Classical Heisenberg spins on the simple cubic lattice, with J₁, J₂, J₃ and J₄

The infinite simple cubic lattice consists of the integer points (x, y, z), with metric R² = x² + y² + z². Each site has a classical unit vector S in three dimensions, and H = Σ J Sᵢ·Sⱼ, counting each pair once, with couplings labelled by symmetry class.

class | R² | example | pairs per site
1 | 1 | (0,0,0) to (1,0,0) | 3
2 | 2 | (0,0,0) to (1,1,0) | 6
3 | 3 | (0,0,0) to (1,1,1) | 4
4 | 4 | (0,0,0) to (2,0,0) | 3

Bound the ground-state energy per site, E₀, for (J₁, J₂, J₃, J₄) = (3, 1, 1, 1), (−12, 12, 1, −5), (3, −1, −2, 1) and (−3, −1, 1, 1).

Decimal bounds are rounded outwards (lower ones down, upper ones up). Gaps come from the printed bounds.

The Luttinger–Tisza method relaxes |S| = 1 on every site to ⟨|S|²⟩ = 1 on average. The energy is then a quadratic form in Fourier modes, so E₀ ≥ min λ(k), where λ is Λ = ½ Σ J e^(ik·r), summed over the separations r. Here k·r = ux + vy + wz.
Λ = J₁(cos u + cos v + cos w) + 2J₂(cos u cos v + cos u cos w + cos v cos w) + 4J₃ cos u cos v cos w + J₄(cos 2u + cos 2v + cos 2w)

Symmetric points of the zone give:
k₁ = (0°, 0°, 0°): 3J₁ + 6J₂ + 4J₃ + 3J₄
k₂ = (180°, 0°, 0°): J₁ − 2J₂ − 4J₃ + 3J₄
k₃ = (180°, 180°, 0°): 4J₃ + 3J₄ − J₁ − 2J₂
k₄ = (180°, 180°, 180°): 6J₂ + 3J₄ − 3J₁ − 4J₃

For (3, 1, 1, 1), in terms of each class's mean C = ⟨Sᵢ·Sⱼ⟩, the energy per site is E = 9C₁ + 6C₂ + 4C₃ + 3C₄ ≥ −22. A squared sum of the spins a, b, c, … of a cluster is never negative, and averaging it over the cluster's symmetry images constrains these means. Brackets give the classes of its pairs. Elaborate squares can do better than simple ones, but are listed only where they match the best bound from λ.
On the centred square a (0,−1,0), b (−1,0,0), c (0,0,0), d (1,0,0), e (0,1,0) [ac, bc, cd, ce in class 1; ab, ad, be, de in 2; ae, bd in 4], ⟨|a + b + 2c + d + e|²⟩ = 8 + 16C₁ + 8C₂ + 4C₄, so L₁ = 2 + 4C₁ + 2C₂ + C₄ ≥ 0.
On the 6-site cluster a (1,0,−1), b (0,−1,0), c (0,0,0), d (1,0,0), e (0,1,0), f (1,0,1) [ad, bc, cd, ce, df in 1; ac, bd, cf, de in 2; ab, ae, bf, ef in 3; af, be in 4], ⟨|a + b + c + d + e + f|²⟩ = 6 + 10C₁ + 8C₂ + 8C₃ + 4C₄, so L₂ = 3 + 5C₁ + 4C₂ + 4C₃ + 2C₄ ≥ 0. So E + 5 = L₁ + L₂ ≥ 0.
In floating point, λ = 22, 0, 2, −4 at the symmetric points. A numerical search suggests the line k = (q, q, q). Along it, with t = cos q, λ = 4t³ + 12t² + 9t − 3, which is least at t = −1/2. The least found is −5, at k = (120°, 120°, 120°).
Coplanar spins at azimuth k·r on the site at r, with k = (120°, 120°, 120°), all at polar angle 90° (as whenever none is given), have C = (−1/2, 1/4, −1/8, −1/2) and E = −5. So E₀ = −5. Relative to the size of the upper bound, the gaps were 340% (bonds) and 0 (squares). The lower bound used only ⟨|S|²⟩ = 1, so it holds for every mode. The uniform mode has eigenvalue 22, so at magnetization M, E ≥ −5 + 27M², and a field h ≥ 54, which adds −hM, saturates the spins.

For (−12, 12, 1, −5), E = −36C₁ + 72C₂ + 4C₃ − 15C₄ ≥ −127.
On the square a (0,0,0), b (1,0,0), c (0,1,0), d (1,1,0) [ab, ac, bd, cd in 1; ad, bc in 2], ⟨|a − b − c + d|²⟩ = 4 − 8C₁ + 4C₂, so L₃ = 1 − 2C₁ + C₂ ≥ 0.
On the regular tetrahedron a (0,0,0), b (1,1,0), c (1,0,1), d (0,1,1) [all pairs in class 2], ⟨|a + b + c + d|²⟩ = 4 + 12C₂, so L₄ = 1 + 3C₂ ≥ 0. So E + 55 = 18L₃ + 18L₄ + 4(1 + C₃) + 15(1 − C₄) ≥ 0.
Here λ = 25, −55, −23, 89 at the symmetric points. The least found is −55, at k₂.
Collinear spins with k = (180°, 0°, 0°) have C = (1/3, −1/3, −1, 1) and E = −55. So E₀ = −55. The gaps were 131% (bonds) and 0 (squares).

For (3, −1, −2, 1), E = 9C₁ − 6C₂ − 8C₃ + 3C₄ ≥ −26.
On the sites of L₃, ⟨|a + b + c + d|²⟩ = 4 + 8C₁ + 4C₂, so L₅ = 1 + 2C₁ + C₂ ≥ 0.
On the rectangle a (0,0,0), b (1,1,0), c (0,0,1), d (1,1,1) [ac, bd in 1; ab, cd in 2; ad, bc in 3], ⟨|b + d − a − c|²⟩ = 4 + 4C₁ − 4C₂ − 4C₃, so L₆ = 1 + C₁ − C₂ − C₃ ≥ 0.
On a (−1,0,0), b (0,0,0), c (1,0,0), d (0,−1,1), e (0,1,1) [ab, bc in 1; bd, be in 2; ad, ae, cd, ce in 3; ac, de in 4], L₇ = ⟨|a + b + c − d − e|²⟩ = 5 + 4C₁ − 4C₂ − 8C₃ + 4C₄ ≥ 0.
On the sites of L₂, ⟨|b + c + e − a − d − f|²⟩ = 6 + 6C₁ − 8C₂ − 8C₃ + 4C₄, so L₈ = 3 + 3C₁ − 4C₂ − 4C₃ + 2C₄ ≥ 0. So E + 31/4 = (7/5)L₅ + 2L₆ + (3/20)L₇ + (6/5)L₈ ≥ 0.
Here λ = −2, 16, −6, −4 at the symmetric points. A numerical search suggests the line k = (180°, 180°, q). Along it, with t = cos q, λ = 2t² − t − 7, which is least at t = 1/4, where it is −57/8. The least found is −57/8, at k = (180°, 180°, 75.5°). A grid of N steps along each reciprocal period misses at most B(2π/N)²/8, where B sums bounds on Λ's second derivatives in those phases. With B = 57, the grids N = 8, 64, 8192 (refined only where needed, in interval arithmetic) have the least λ = −7, −7.1218, −7.1250, and so prove E₀ ≥ −11.4, −7.191, −7.1251, in 0.3 s.
Coplanar spins with k = (180°, 180°, 75.5°) have C = (−0.5832067, 0.1664133, 0.2503800, 0.3751268) and E ≤ −7.1249. So −7.1251 ≤ E₀ ≤ −7.1249. The gaps were 265% (bonds), 8.8% (squares) and 0.0028% (Luttinger–Tisza, all from the grid and rounding).

For (−3, −1, 1, 1), E = −9C₁ − 6C₂ + 4C₃ + 3C₄ ≥ −22.
On (0,0,0), (1,0,0), (2,0,0) [ab, bc in 1; ac in 4], ⟨|2b − a − c|²⟩ = 6 − 8C₁ + 2C₄, so L₉ = 3 − 4C₁ + C₄ ≥ 0.
On the square a (0,−1,0), b (−1,0,0), c (1,0,0), d (0,1,0) [ab, ac, bd, cd in 2; ad, bc in 4], ⟨|b + c − a − d|²⟩ = 4 − 8C₂ + 4C₄, so L₁₀ = 1 − 2C₂ + C₄ ≥ 0.
On the sites of L₆, ⟨|b + c − a − d|²⟩ = 4 − 4C₁ − 4C₂ + 4C₃, so L₁₁ = 1 − C₁ − C₂ + C₃ ≥ 0.
On the sites of L₉, L₁₂ = ⟨|a − b + c|²⟩ = 3 − 4C₁ + 2C₄ ≥ 0. So E + 35/4 = (1/2)L₉ + L₁₀ + 4L₁₁ + (3/4)L₁₂ ≥ 0.
Here λ = −8, −2, 12, 2 at the symmetric points. A numerical search suggests the line k = (q, q, q). Along it, with t = cos q, λ = 4t³ − 9t − 3, which is least at t = 0.8660. The least found is −8.1962, at k = (30°, 30°, 30°). With B = 45, the grids N = 8, 64, 8192 have the least λ = −8.1213, −8.1940, −8.19615, and so prove E₀ ≥ −11.6, −8.249, −8.1962, in 0.8 s.
Coplanar spins with k = (30°, 30°, 30°) have C = (0.86603, 3/4, 0.64952, 1/2) and E ≤ −8.1961. So −8.1962 ≤ E₀ ≤ −8.1961. The gaps were 168% (bonds), 6.8% (squares) and 0.0012% (Luttinger–Tisza, all from the grid and rounding).